Anticommutation bounds for Ising bonds with mixed axes in a field on a ring of 9 with second-neighbour bonds

With Pauli matrices X, Y, Z on 9 sites, H is the sum of
XᵢXⱼ on i–j = 1–3, 1–9, 2–4, 2–9, 3–4, 4–5, 4–6, 5–7, 6–8, 7–9, 8–9
ZᵢZⱼ on i–j = 1–8, 3–5, 6–7
YᵢYⱼ on i–j = 1–2, 2–3, 5–6, 7–8
−2Zᵢ on every site
Bound its lowest eigenvalue E₀.

Bounds, including those on the stars' eigenvalues, are rounded outwards (lower ones down, upper ones up). Percentages come from the printed bounds.

The 27 terms alone give E₀ ≥ −18×1 − 9×2 = −36. If strings P anticommute in pairs, (Σ cP)² = Σ c². Split H into such groups, and add up their minima:
  X₁X₃ + Z₃Z₅ ≥ −√2
  X₁X₉ + Y₁Y₂ − 2Z₁ ≥ −√6
  X₂X₄ − 2Z₄ ≥ −√5
  X₂X₉ + Y₂Y₃ − 2Z₂ ≥ −√6
  X₃X₄ − 2Z₃ ≥ −√5
  X₄X₅ + Y₅Y₆ − 2Z₅ ≥ −√6
  X₄X₆ + Z₆Z₇ ≥ −√2
  X₅X₇ − 2Z₇ ≥ −√5
  X₆X₈ − 2Z₆ ≥ −√5
  X₇X₉ − 2Z₉ ≥ −√5
  X₈X₉ + Y₇Y₈ − 2Z₈ ≥ −√6
  Z₁Z₈ ≥ −1
So E₀ ≥ −2×√2 − 4×√6 − 5×√5 − 1 ≥ −24.807.

Halving some terms between two groups does better:
  X₁X₃ + 0.5Y₂Y₃ − 2Z₃ ≥ −√5.25
  X₁X₉ + 0.5Y₁Y₂ − 2Z₁ ≥ −√5.25
  X₂X₄ + 0.5Y₁Y₂ − 2Z₂ ≥ −√5.25
  X₂X₉ − 2Z₉ ≥ −√5
  X₃X₄ + Z₃Z₅ + 0.5Y₂Y₃ ≥ −1.5
  X₄X₅ − 2Z₄ ≥ −√5
  X₄X₆ + 0.5Y₅Y₆ − 2Z₆ ≥ −√5.25
  X₅X₇ + 0.5Y₅Y₆ − 2Z₅ ≥ −√5.25
  0.5X₆X₈ + Z₁Z₈ ≥ −√1.25
  0.5X₆X₈ + Z₆Z₇ ≥ −√1.25
  X₇X₉ + 0.5Y₇Y₈ − 2Z₇ ≥ −√5.25
  X₈X₉ + 0.5Y₇Y₈ − 2Z₈ ≥ −√5.25
So E₀ ≥ −7×√5.25 − 2×√5 − 1.5 − 2×√1.25 ≥ −24.248.

Or split H into stars, each with the field on a site and half of each of its bonds. Their lowest eigenvalues are at least −2.739 for {1,3,5,6,7,8}, −2.45 for {2} and −2.829 for {4,9}, so E₀ ≥ −24.542.

From above, take a stabilizer state with Z₁ = Z₂ = Z₃ = Z₄ = Z₅ = Z₆ = Z₇ = Z₈ = Z₉ = +1. Then Z₁Z₈ = Z₁·Z₈ = +1 (frustrated), Z₃Z₅ = Z₃·Z₅ = +1 (frustrated) and Z₆Z₇ = Z₆·Z₇ = +1 (frustrated). The other 15 terms average 0, as each anticommutes with one of these (X₁X₃ with Z₁, X₁X₉ with Z₁, X₂X₄ with Z₂, X₂X₉ with Z₂, X₃X₄ with Z₃, X₄X₅ with Z₄, X₄X₆ with Z₄, X₅X₇ with Z₅, …). So E₀ ≤ −9×2 + 3×1 = −15.

Diagonalization certifies −17.85445 ≤ E₀ ≤ −17.85444. Relative to that upper bound, the groups are 36% off, the stars 37% and the stabilizer state 16%. A moment bound minimizes ⟨H⟩ requiring only ⟨O†O⟩ ≥ 0, for O in the span of 1 and:
  the 27 single Paulis (65 moments after symmetry): E₀ ≥ −20.390, 14% off
  the 27 terms, knowing only which anticommute (Lovász): E₀ ≥ −24.121, 35% off
  the terms, with their true products (161 moments): E₀ ≥ −19.683, 10% off
  + all strings on a site or bond (1325 moments, 2 s): E₀ ≥ −17.882, 0.15% off
  + products of touching terms (1805 moments, 3 s): E₀ ≥ −17.8612, 0.038% off
  + products of any two terms (4638 moments, 61 s): E₀ ≥ −17.85446, <0.001% off

Uncertified means of each type of term:
term | Lovász | last relaxation | a ground state
XX | −0.456 | −0.366 | −0.366
ZZ | −0.867 | 0.558 | 0.558
YY | −0.205 | −0.343 | −0.343
Z | 0.872 | 0.785 | 0.785